Two-electron density-matrix bounds for oxygen difluoride (OF₂), (18e, 11o)

The model geometry is C2v, with these bond lengths in Å: each O–F 1.38. Angle: F1–O–F2 104°. H is the Coulomb Hamiltonian of 18 electrons in the 11 natural orbitals of a ¹A₁ CASSCF/cc-pVDZ solution, with 4 inner orbitals (2 a₁, 1 b₁, 1 b₂) kept full. This finite model is defined by its integrals in double precision, and its lower bounds say nothing about the continuum.

Orbitals (C2v labels; main atomic weights):
1 (a₂): nonbonding π; F 2p 100%
2 (a₁): mainly s; F 2s 89%, O 2s 9%
3 (b₂): mainly s; F 2s 95%
4 (a₁): mixed; F 2p 49%, O 2s 42%
5 (b₁): π*(O–F); O 2p 74%, F 2p 26%
6 (b₂): nonbonding; F 2p 97%
7 (a₁): nonbonding; F 2p 55%, O 2s 39%
8 (b₂): σ(O–F); F 2p 63%, O 2p 36%
9 (a₁): σ(O–F); F 2p 50%, O 2p 49%
10 (a₁): σ*(O–F); F 2p 44%, O 2p 42%
11 (b₂): σ*(O–F); O 2p 56%, F 2p 37%

The determinant Φ with occupations |22222222200⟩ lies at −273.4626 hartree. E is H's lowest singlet eigenvalue, in millihartree (mEh) from there, and −E will be called the correlation energy. How closely does each positivity condition bound E, and what does it forbid?

Energy bounds are rounded outwards (lower ones down, upper ones up). The gaps and percentages that follow come from the printed numbers, and are rounded down where marked ≥.

⟨H⟩ is linear in the one- and two-electron density matrices (the moments), so its minimum under conditions that every state obeys is a lower bound, here certified in interval arithmetic. The minimizing moments are called the optimum. With annihilators a, occupations n = a†a and their total N, ⟨B†B⟩ ≥ 0 for any linear combination B of monomials aa (D), a†a† (Q) or a†a (G). For aaa (T1) or a†aa (T2), the three-electron terms cancel in ⟨B†B + BB†⟩ ≥ 0. The moments are spin-invariant, and obey the sum rules ⟨X(N − 18)⟩ = ⟨XS_z⟩ = 0 for X = 1 or a†a. So the 18 electrons form 45 singlet and 108 triplet pairs, and the 4 holes 3 and 3. The 1,183 distinct moments fill blocks of these sizes.
operators | A₁ | A₂ | B₁ | B₂
D, Q, spin 0 | 27 | 9 | 9 | 21
D, Q, spin 1 | 16 | 9 | 9 | 21
G, spin 0 | 43 | 18 | 18 | 42
G, spin 1 | 43 | 18 | 18 | 42
T1, spin 1/2 | 138 | 82 | 82 | 138
T1, spin 3/2 | 44 | 36 | 36 | 49
T2, spin 1/2 | 419 | 247 | 247 | 418
T2, spin 3/2 | 182 | 118 | 118 | 187

H couples Φ by V = 260 mEh to a function with occupations |22222221111⟩ that lies Δ = 1481 above it, so those two alone reach about Δ/2 − √(V² + Δ²/4) = −44. Full CI (371 ¹A₁ functions) gives a state Ψ with the leading weights |22222222200⟩ 0.914, |22222221111⟩ 0.033, |22222222020⟩ 0.015, |22222220202⟩ 0.011, |22222220220⟩ 0.0070, |22222222002⟩ 0.0049 and occupations 1.999, 1.999, 1.999, 1.998, 1.997, 1.995, 1.994, 1.922, 1.920, 0.093, 0.083. Ψ proves E ≤ −130.362 and is numerically exact, so a lower bound's gap to that is its own slack. Among cheaper upper bounds, CISD (70 functions) gives −123.5 and CISDT (210 functions) gives −126.1.

In the ladder, Pauli caps each spin orbital at one electron. An eigenvalue is the least value of a condition's mean square over B with coefficients of norm 1, and the last column has those below −10⁻⁵ of the next two conditions, at each optimum.
conditions | E ≥ | gap | gap over −E | seconds | eigenvalues
D | −47038 | 46907.638 | 35983% | 1.4 | Q −7.9, G −71
D+Pauli | −30967 | 30836.638 | 23655% | 1.4 | Q −1.0, G −15
DQ | −300.3 | 169.938 | 130% | 2.3 | G −0.36, T1 −0.16
DG | −211.8 | 81.438 | 62% | 2.4 | Q −0.19, T1 −0.091
DQG | −135.28 | 4.918 | 3.8% | 3.0 | T1 −0.0026, T2 −0.0056
DQG+T1 | −134.79 | 4.428 | 3.4% | 4.2 | T2 −0.0044
DQG+T2 | −130.567 | 0.205 | 0.16% | 27 | –
DQG+T1+T2 | −130.567 | 0.205 | 0.16% | 31 | –

D alone lets orbital 3 [mainly s] hold 7.86 electrons, and Pauli closes 34% of the D gap.

The D+Pauli optimum violates Q, for example on orbital 7 [nonbonding]. For B = a†₇↑a†₇↓, B†B = (1−n₇↑)(1−n₇↓) = 1 − n₇↑ − n₇↓ + n₇↑n₇↓ has the mean 0.001 in Ψ, but −0.985 in that optimum. In all, Q closes 99.4% of the D+Pauli gap. Imposing this inequality alone gains next to nothing.

The DQ optimum violates G, for example on orbitals 8, 9 [σ(O–F)] and 10, 11 [σ*(O–F)]. Take B₁ = a†₁₀↓a₉↓, B₂ = a†₁₁↓a₈↓, B₃ = a†₉↑a₁₀↑ and B₄ = a†₈↑a₁₁↑.
rounded mean of | Ψ | DQ
B₁†B₁ = n₉↓(1−n₁₀↓) = n₉↓ − n₉↓n₁₀↓ | 0.940 | 0.856
B₂†B₂ = n₈↓(1−n₁₁↓) = n₈↓ − n₈↓n₁₁↓ | 0.943 | 0.848
B₃†B₃ = (1−n₉↑)n₁₀↑ = n₁₀↑ − n₉↑n₁₀↑ | 0.027 | 0.079
B₄†B₄ = (1−n₈↑)n₁₁↑ = n₁₁↑ − n₈↑n₁₁↑ | 0.024 | 0.064
B₁†B₂ = a†₉↓a₁₀↓a†₁₁↓a₈↓ = −a†₉↓a†₁₁↓a₁₀↓a₈↓ | −0.022 | −0.003
B₁†B₃ = a†₉↓a₁₀↓a†₉↑a₁₀↑ = a†₉↑a†₉↓a₁₀↓a₁₀↑ | −0.119 | −0.205
B₁†B₄ = a†₉↓a₁₀↓a†₈↑a₁₁↑ = −a†₈↑a†₉↓a₁₁↑a₁₀↓ | 0.095 | 0.190
B₂†B₃ = a†₈↓a₁₁↓a†₉↑a₁₀↑ = −a†₈↓a†₉↑a₁₁↓a₁₀↑ | 0.095 | 0.190
B₂†B₄ = a†₈↓a₁₁↓a†₈↑a₁₁↑ = a†₈↑a†₈↓a₁₁↓a₁₁↑ | −0.106 | −0.164
B₃†B₄ = a†₁₀↑a₉↑a†₈↑a₁₁↑ = −a†₈↑a†₁₀↑a₁₁↑a₉↑ | −0.022 | −0.003
For B = B₁ − B₂ + 2B₃ − 2B₄, the last column gives ⟨B†B⟩ = 0.856 + 0.848 + 4×0.079 + 4×0.064 + 2×0.003 − 4×0.205 − 4×0.190 − 4×0.190 − 4×0.164 + 8×0.003 = −0.690, against 0.647 in Ψ. In all, G closes 97% of the DQ gap. Imposing this 4×4 block alone gives E ≥ −286.3, or 8.5% of the gain from G. All of G on these 4 orbitals gives E ≥ −231.9, or 41% of that gain.

The DG optimum violates Q, for example on orbital 5 [π*(O–F)]. For B = a†₅↑a†₅↓, B†B = (1−n₅↑)(1−n₅↓) = 1 − n₅↑ − n₅↓ + n₅↑n₅↓ has the mean 0.001 in Ψ, but −0.038 in that optimum. In all, Q closes 94% of the DG gap. Imposing this inequality alone gives E ≥ −210.3, or 2.0% of the gain from Q.

T1 closes 10% of the DQG gap. Its eigenvalue −0.0026 at that optimum belongs to B = 0.44 a₁₀↓a₁₀↑a₈↑ + 0.40 a₁₁↑a₁₀↓a₉↑ − 0.37 a₁₁↓a₁₀↑a₉↑ − 0.33 a₁₁↑a₁₀↓a₇↑ + 0.31 a₁₁↓a₁₀↑a₇↑ + …

The DQG optimum violates T2, for example on orbitals 8, 9 [σ(O–F)] and 10, 11 [σ*(O–F)]. Take B₁ = a†₈↓a₁₁↑a₉↑, B₂ = a†₉↓a₁₁↑a₈↑ and B₃ = a†₁₁↓a₁₁↑a₁₀↑ (braces are anticommutators).
rounded mean of | Ψ | DQG
{B₁†, B₁} = (1−n₈↓)n₉↑n₁₁↑ + n₈↓(1−n₉↑)(1−n₁₁↑) = n₈↓ − n₈↓n₉↑ − n₈↓n₁₁↑ + n₉↑n₁₁↑ | 0.0271 | 0.0328
{B₂†, B₂} = n₈↑(1−n₉↓)n₁₁↑ + (1−n₈↑)n₉↓(1−n₁₁↑) | 0.0138 | 0.0089
{B₃†, B₃} = n₁₀↑n₁₁↑(1−n₁₁↓) + (1−n₁₀↑)(1−n₁₁↑)n₁₁↓ | 0.0035 | 0.0036
{B₁†, B₂} = −[n₁₁↑ + (1−n₁₁↑)]a†₉↑a†₉↓a₈↓a₈↑ = −a†₉↑a†₉↓a₈↓a₈↑ | −0.0177 | −0.0161
{B₁†, B₃} = [n₁₁↑ + (1−n₁₁↑)]a†₉↑a†₁₁↓a₁₀↑a₈↓ = a†₉↑a†₁₁↓a₁₀↑a₈↓ | 0.0032 | 0.0022
{B₂†, B₃} = [n₁₁↑ + (1−n₁₁↑)]a†₈↑a†₁₁↓a₁₀↑a₉↓ = a†₈↑a†₁₁↓a₁₀↑a₉↓ | −0.0004 | 0.0015
For B = B₁ + 2B₂ − B₃, the last column gives ⟨B†B + BB†⟩ = 0.0328 + 4×0.0089 + 0.0036 − 4×0.0161 − 2×0.0022 − 4×0.0015 = −0.0028, against 0.0102 in Ψ. In all, T2 closes 96% of the DQG gap. Imposing this 3×3 block alone gives E ≥ −135.25, or 0.6% of the gain from T2. All of T2 on these 4 orbitals gives E ≥ −135.07, or 4.5% of that gain.

T2 closes 95% of the DQG+T1 gap. Its eigenvalue −0.0044 at that optimum belongs to B = 0.33 a†₁₁↑a₁₀↑a₈↑ + 0.26 n₈↓a₉↑ + 0.25 a†₉↓a₈↓a₈↑ + 0.25 a†₉↓a₁₁↓a₈↑ − 0.21 n₁₀↓a₉↑ + …

The optima's moments, here and above, are uncertified. In this selection, n with no arrow counts both spins, and S is an orbital's spin.
rounded mean of | Ψ | DQG+T1+T2 | DQG+T1 | DQG | DQ
n₁, n₂ | 1.999 | 1.999 | 1.999 | 1.999 | 2.000
n₃ | 1.999 | 1.999 | 1.999 | 1.999 | 1.999
n₄ | 1.998 | 1.997 | 1.996 | 1.996 | 1.972
n₅ | 1.997 | 1.997 | 1.995 | 1.995 | 1.997
n₆ | 1.995 | 1.995 | 1.993 | 1.993 | 1.829
n₇ | 1.994 | 1.994 | 1.992 | 1.992 | 1.899
n₈ | 1.922 | 1.922 | 1.921 | 1.920 | 1.871
n₉ | 1.920 | 1.920 | 1.918 | 1.917 | 1.843
n₁₀ | 0.093 | 0.094 | 0.099 | 0.100 | 0.288
n₁₁ | 0.083 | 0.084 | 0.089 | 0.089 | 0.303
a†₁₀↑a†₁₀↓a₉↓a₉↑ | −0.119 | −0.120 | −0.130 | −0.133 | −0.205
a†₁₁↑a†₁₁↓a₈↓a₈↑ | −0.106 | −0.106 | −0.118 | −0.120 | −0.164
a†₁₀↑a†₁₀↓a₈↓a₈↑ | −0.083 | −0.083 | −0.071 | −0.068 | −0.062
S₈·S₉ | −0.025 | −0.025 | −0.026 | −0.027 | −0.035
S₁₀·S₁₁ | −0.024 | −0.024 | −0.024 | −0.023 | 0.038

So −130.567 ≤ E ≤ −130.362. CISD provably holds at least 123.5/135.28 ≥ 91.2% of the correlation energy by DQG, and 123.5/130.567 ≥ 94.5% by DQG+T1+T2.